Moment bounds for two spin-3/2 ions joined by a ligand at 120°

The cluster has eight orbitals and 10 electrons, with model parameters in eV:
- ions A and B: orbitals d₁, d₂ and d₃ at ε = −3.8; U = 4, J = 0.8
- ligand L: orbitals x and y at ε = −8; U = 4, J = 0.8
Each atom has Σ εᵢnᵢ + U Σ nᵢ↑nᵢ↓, plus Kanamori's (U − 5J/2)nᵢnⱼ − 2J Sᵢ·Sⱼ + J(c†ᵢ↑c†ᵢ↓cⱼ↓cⱼ↑ + h.c.) for each pair of its orbitals. The hopping −t Σσ (c†ᵢσ cⱼσ + h.c.) has t = 0.52 for A(d₁)–L(x); t = −0.52 for B(d₁)–L(x); t = 0.3 for A(d₁)–L(y) and B(d₁)–L(y).

E(S) is this finite model's lowest energy with total spin S, measured from −29.2 eV, the rounded minimum without hopping. Do high-degree operators on single atoms or bilinears between atoms give the better lower bound?

Bounds are rounded outwards (lower ones down, upper ones up). Gaps and percentages come from the printed numbers, and those marked ≤ are rounded up.

Writing n(s) for n electrons with spin s, the interacting atoms have these lowest energies at and near their fillings:
- A and B: 2(0) at −4.4; 2(1) at −6; 3(1/2) at −4.2; 3(3/2) at −6.6; 4(0) at 0; 4(1) at −1.6
- L: 2(0) at −12.8; 2(1) at −14.4; 3(1/2) at −16; 4(0) at −16

Without hopping, a lowest state has 3(3/2) on A, 4(0) on L and 3(3/2) on B, at −6.6 − 16 − 6.6. With it, numerical eigenvectors give E(0) ≤ −0.14241, E(1) ≤ −0.14225, E(2) ≤ −0.14193 and E(3) ≤ −0.1414. For certified lower bounds we minimize ⟨H⟩ over symmetric moments that make ⟨X†Y⟩ positive semidefinite for X and Y in one list for the whole cluster, in a state annihilated by Σnᵢ − 10, by the total Sᶻ − S and S⁺, and by operators that lead to an impossible sector. The list always has 1, c, c† and the bilinears within each atom.

One route adds the bilinears between atoms, which gives the D, Q and G conditions. The other makes each interacting atom's density matrix positive, and adds the spin-½ parts of its cubic operators c†cc and quintic ones c†c†ccc, with adjoints, in which just one orbital, a hopping one, appears an odd number of times. For example, with A's orbitals numbered in order, the commutator of c₁↑ with that atom's energy is −3.8c₁↑ + 4n₁↓c₁↑ + 1.6n₂↑c₁↑ + 2.4n₂↓c₁↑ − 0.8S⁻₂c₁↓ + 0.8c†₁↓c₂↓c₂↑ + 1.6n₃↑c₁↑ + 2.4n₃↓c₁↑ − 0.8S⁻₃c₁↓ + 0.8c†₁↓c₃↓c₃↑. Spin dressing adds Sᶻc↑ + S⁻c↓, with an ion's spin and another atom's hopping electron.

constraints | moments for each S | seconds | E(0) ≥ | E(1) ≥ | E(2) ≥ | gap/|E(0)|
atomic density matrices | 125, 249, 249 | 0.9 | −0.2134 | −0.1923 | −0.1675 | 50%
those + cubic | 245, 489, 489 | 1.7 | −0.1439 | −0.1437 | −0.1432 | 1.0%
those + cubic + quintic | 885, 1769, 1769 | 20 | −0.1438 | −0.1437 | −0.1430 | 0.98%
DQG | 159, 364, 364 | 1 | −0.14250 | −0.14232 | −0.14195 | 0.063%
DQG + atomic density matrices | 201, 447, 447 | 1.9 | −0.14249 | −0.14232 | −0.14195 | 0.056%
both routes | 921, 1887, 1887 | 20 | −0.14243 | −0.14231 | −0.14194 | ≤0.02%
both + spin dressing | 1124, 2343, 2343 | 38 | −0.14242 | −0.14227 | −0.14194 | ≤0.01%

For the singlet, which hopping takes down to −0.142 eV, DQG ends within 0.09 meV, while the atomic route leaves 1.39 meV. These are some uncertified optimal moments for S = 0, each rounded on its own, where a hop is Σσ (c†c + h.c.).

mean of | first row | with cubic | DQG | last row | trial state, symmetrized
electrons in A(d₁) | 1.000 | 1.005 | 1.014 | 1.014 | 1.014
electrons in A(d₂) | 1.010 | 1.004 | 1.000 | 1.000 | 1.000
electrons in L(x) | 1.959 | 1.978 | 1.979 | 1.979 | 1.979
electrons in L(y) | 2.000 | 1.993 | 1.993 | 1.993 | 1.993
electrons in B(d₁) | 1.000 | 1.005 | 1.014 | 1.014 | 1.014
electrons in B(d₂) | 1.010 | 1.004 | 1.000 | 1.000 | 1.000
spin squared on A | 3.714 | 3.725 | 3.725 | 3.726 | 3.726
spin squared on B | 3.714 | 3.725 | 3.725 | 3.726 | 3.726
hop A(d₁)–L(x) | 0.402 | 0.208 | 0.206 | 0.205 | 0.205
hop A(d₁)–L(y) | 0.005 | 0.117 | 0.113 | 0.114 | 0.114
hop L(x)–B(d₁) | −0.402 | −0.208 | −0.206 | −0.205 | −0.205
hop L(y)–B(d₁) | 0.005 | 0.117 | 0.113 | 0.114 | 0.114
spin product of A and B | −3.698 | −3.714 | −3.715 | −3.715 | −3.715

Scaling every hopping changes the comparison as follows.

S | factor | E(S) ≤ | with cubic | gap | DQG | gap
0 | 0.25 | −0.009002 | −0.009009 | 0.078% | −0.009004 | ≤0.03%
0 | 0.5 | −0.035928 | −0.036022 | 0.26% | −0.035934 | ≤0.02%
0 | 2 | −0.5510 | −0.5706 | 3.6% | −0.5522 | 0.22%
0 | 4 | −1.9934 | −2.167 | 8.7% | −2.0045 | 0.56%
1 | 0.25 | −0.009002 | −0.009009 | 0.078% | −0.009004 | ≤0.03%
1 | 0.5 | −0.035917 | −0.036013 | 0.27% | −0.035923 | ≤0.02%
1 | 2 | −0.54895 | −0.5683 | 3.5% | −0.54976 | 0.15%
1 | 4 | −1.9738 | −2.149 | 8.9% | −1.9825 | 0.44%
2 | 0.25 | −0.009001 | −0.009007 | ≤0.07% | −0.009002 | ≤0.02%
2 | 0.5 | −0.035897 | −0.035975 | 0.22% | −0.035898 | ≤0.01%
2 | 2 | −0.54463 | −0.5600 | 2.8% | −0.54467 | ≤0.01%
2 | 4 | −1.93198 | −2.067 | 7.0% | −1.93233 | 0.018%